The hyperfine ground state of a copper complex with 8 nuclei

A spin 1/2, S₁, has H = Σ A S₁·I (model values, MHz) with 1 × ⁶³Cu (I = 3/2, A = 50), 1 × ¹H (I = 1/2, A = 30), 1 × ¹⁴N (I = 1, A = 24), 4 × ³⁵Cl (I = 3/2, A = 5) and 1 × ¹H (I = 1/2, A = −10). Bound the lowest energy E₀.

Bounds are rounded outwards (lower ones down, upper ones up), term by term in the sums for δ. Errors come from the printed bounds.

E₀ is at least the sum of the minima of H's parts, and for spins a ≤ b a dot product lies between −a(b+1) and ab. Nucleus by nucleus, E₀ ≥ −50×(1/2)×(3/2 + 1) − 30×(1/2)×(1/2 + 1) − 24×(1/2)×(1 + 1) − 4×5×(1/2)×(3/2 + 1) − 10×(1/2)×(1/2) = −136.5.

Call the groups' total spins S₂ to S₆. A star of bonds has no sign problem, so by Perron–Frobenius the ground state has each at its largest size, K = 3/2 for S₂, 1/2 for S₃, 1 for S₄, 4×3/2 = 6 for S₅ and 1/2 for S₆. Lieb–Mattis gives its total spin, S = |3/2 + 1/2 + 1 + 6 − 1/2 − 1/2| = 8. The collinear state gives E₀ ≤ −(1/2)×(50×3/2 + 30×1/2 + 24×1 + 5×6 + 10×1/2) = −74.5, and group by group E₀ ≥ −50×(1/2)×(3/2 + 1) − 30×(1/2)×(1/2 + 1) − 24×(1/2)×(1 + 1) − 5×(1/2)×(6 + 1) − 10×(1/2)×(1/2) = −129.

Slice the couplings into nested layers, each with one coupling to a sum of spins S(…):
  20 S₁·S₂ ≥ −20×(1/2)×(3/2 + 1) = −25
  6 S₁·S(2,3) ≥ −6×(1/2)×(2 + 1) = −9
  19 S₁·S(2,3,4) ≥ −19×(1/2)×(3 + 1) = −38
  5 S₁·S(2,3,4,5) ≥ −5×(1/2)×(9 + 1) = −25
  −10 S₁·S₆ ≥ −10×(1/2)×(1/2) = −2.5
So E₀ ≥ −99.5.

The negative couplings give at least −2.5, and the positive ones can be treated better. For spin 1/2 and A > 0 the ground state has every group up and the central spin down, mixed with single flip-flops. Its energy is −ΣAK/2 − δ, where the secular equation reads δ = Σ A²K/(2ΣAK + 2δ − A). Here 2ΣAK = 288 and A²K = 50²×3/2 = 3750, 30²×1/2 = 450, 24²×1 = 576, 5²×6 = 150. The right side falls with δ, so upper and lower bounds alternate, starting from half the largest A:
  δ ≤ 25 gives δ ≥ 3750/288 + 450/308 + 576/314 + 150/333 ≥ 13.02 + 1.46 + 1.83 + 0.45 = 16.76
  δ ≥ 16.76 gives δ ≤ 3750/271.52 + 450/291.52 + 576/297.52 + 150/316.52 ≤ 13.82 + 1.55 + 1.94 + 0.48 = 17.79
  δ ≤ 17.79 gives δ ≥ 3750/273.58 + 450/293.58 + 576/299.58 + 150/318.58 ≥ 13.707 + 1.532 + 1.922 + 0.47 = 17.631
  δ ≥ 17.631 gives δ ≤ 3750/273.262 + 450/293.262 + 576/299.262 + 150/318.262 ≤ 13.724 + 1.535 + 1.925 + 0.472 = 17.656
So E₀ ≥ −2.5 − (288/4 + 17.656) = −92.156.

From above, couple spins of sizes a and b to c (a ⊗ b → c), step by step. In a coupled state Sᵢ acts as gᵢS(X) (projection theorem), with g = 1 at first. Joining X to Y adds the energy G times the product S(X)·S(Y), where G = Σ A gᵢgⱼ over the bonds between them:
  Align S(2,3,4) to 3: g = 1/6 for spin 1/2, 1/3 for spin 1 and 1/2 for spin 3/2.
  S₁ with S(2,3,4), 1/2 ⊗ 3 → 5/2: product (8.75 − 0.75 − 12)/2 = −2, G = 50×(1/2) + 30×(1/6) + 24×(1/3) = 38, energy −76; g scales by (0.75 − 2)/8.75 = −1/7 and 8/7.
  S(1,2,3,4) with S₅, 5/2 ⊗ 6 → 17/2: product (80.75 − 8.75 − 42)/2 = 15, G = 5×(−1/7) = −5/7, energy −75/7; g scales by (8.75 + 15)/80.75 = 5/17 and 12/17.
  S(1…5) with S₆, 17/2 ⊗ 1/2 → 8: product (72 − 80.75 − 0.75)/2 = −4.75, G = −10×(−5/119) = 50/119, energy −475/238.
So E₀ ≤ −76 − 75/7 − 475/238 < −88.710, with S = 8.

Diagonalizing 18 states certifies −91.943 ≤ E₀ ≤ −91.942 MHz. Measured from the upper end, and relative to the 17.442 that it gains below the collinear state, the errors are 255% for nuclei, 212% for groups, 43% for layers, 1.2% for δ and 19% for the coupled state. At total Sᶻ = 8, ⟨Sᶻ⟩ ≈ −0.384 for S₁, 1.384 for S₂, 0.482 for S₃, 0.973 for S₄, 5.978 for S₅ and −0.434 for S₆, which add up to it apart from rounding.